How low can the lattice energy of rigid-ion LiNbCl₆ be, over all crystal structures?

Ions are modelled as classical hard spheres with central point charges: Li⁺ of radius 0.75 Å, Nb⁵⁺ of radius 0.65 Å and Cl⁻ of radius 1.8 Å. Two ions that don't overlap have the energy Z_i Z_j/r, with r in Å, so the unit is e²/(4πε₀ Å), about 14.4 eV. The radii only define a model, which needn't reproduce a real compound. Bound E₀, the infimum of the Ewald energy per formula unit over all periodic arrangements with the composition LiNbCl₆, at any density and with any cell.

Bounds are rounded outwards (lower ones down, upper ones up). Gaps come from the printed bounds.

Onsager spreads each charge over its ion's surface. By Newton's theorem no pair energy changes, and the total with the self-energies Z²/(2R) is a nonnegative field energy. So E₀ ≥ −(1/0.75 + 25/0.65 + 6/1.8)/2 ≈ −(1.3333 + 38.4615 + 3.3333)/2 ≥ −21.6. Shells of like sign may overlap, since that only lowers their repulsion. So the cations' shells can grow by δ if the anions' shrink by δ. The best δ solves 1/(0.75 + δ)² + 25/(0.65 + δ)² = 6/(1.8 − δ)², and δ = 1 gives E₀ ≥ −(1/1.75 + 25/1.65 + 6/0.8)/2 ≈ −(0.5714 + 15.1515 + 7.5)/2 ≥ −11.62.

The contact distances are Li–Li 1.5, Li–Nb 1.4, Li–Cl 2.55, Nb–Nb 1.3, Nb–Cl 2.45, Cl–Cl 3.6, and the radius ratios are 0.42 and 0.36. Each structure type (or its antitype) below has its free parameters tuned within a range and is shrunk until ions touch. Only the nearest shells are listed.
type | Cl around Li | Cl around Nb | touching, to 0.5% | volume (Å³) | E, at most
NaSbF₆ | 6 at 2.57, 24 at 5.71 | 6 at 2.55, 24 at 5.72 | Cl–Cl | 267 | −8.403
The first is Fm-3m with a = 10.22, Li at (1/2, 1/2, 1/2), Nb at (0, 0, 0), Cl at (0.249, 0, 0).
The NaSbF₆ type lies 3.217 above the better smearing bound. No shells overlap in it, so all of that is field energy.

More generally, replace each pair energy by a smooth h_ij(r) that is no larger beyond contact. If the matrix of Fourier transforms ĥ_ij(k) is positive semidefinite, the sum of h over all pairs and self-pairs is a sum of squares over k, so E₀ ≥ −[h_LiLi(0) + h_NbNb(0) + 6h_ClCl(0)]/2. A semidefinite program takes h_ij as a Gaussian-smoothed pair energy plus a polynomial in r² times a Gaussian, and interval arithmetic verifies it. Its dual is the relaxed optimum, a set of neighbour shells (uncertified, and counted only above 0.02 neighbours) that no crystal need have. Gaps are relative to the best lattice energy found.
method | Cl touching Li | Cl touching Nb | h_LiLi(0), h_NbNb(0), h_ClCl(0) | lower bound | gap | seconds (per Gaussian width)
ionic radii | – | – | 1.333, 38.462, 0.556 | −21.6 | 157% | –
shifted radii | – | – | 0.571, 15.152, 1.250 | −11.62 | 38% | –
degree 3 | 1.53 | 7.97 | 0.404, 10.514, 1.265 | −9.254 | 10% | 1.1
degree 7 | 1.51 | 7.53 | 0.4073, 10.6124, 1.1941 | −9.093 | 8.2% | 1.7
degree 15 | 1.5 | 7.5 | 0.4079, 10.6252, 1.1863 | −9.076 | 8.0% | 5.0
degree 23 | 1.5 | 7.5 | 0.408, 10.626, 1.186 | −9.075 | 8.0% | 8.5
So −9.075 ≤ E₀ ≤ −8.403.

nearest shells | relaxed optimum | NaSbF₆ type
Li around Li | 3.39 at 7.05, 5.67 at 10.90 | 12 at 7.23, 6 at 10.22
Nb around Li | 0.75 at 5.37, 1.76 at 6.95 | 6 at 5.11, 8 at 8.85
Cl around Li | 1.5 at 2.55, 6.28 at 5.57 | 6 at 2.57, 24 at 5.71
Nb around Nb | 3.64 at 5.28, 12.2 at 6.85 | 12 at 7.23, 6 at 10.22
Cl around Nb | 7.5 at 2.45, 32.4 at 5.47 | 6 at 2.55, 24 at 5.72
Cl around Cl | 11.2 at 3.60, 18.2 at 5.69 | 8 at 3.60–3.63, 6 at 5.09–5.13
Without the hard cores between like charges, the bound falls to −10.49, and the optimum has Cl–Cl pairs at 2.09.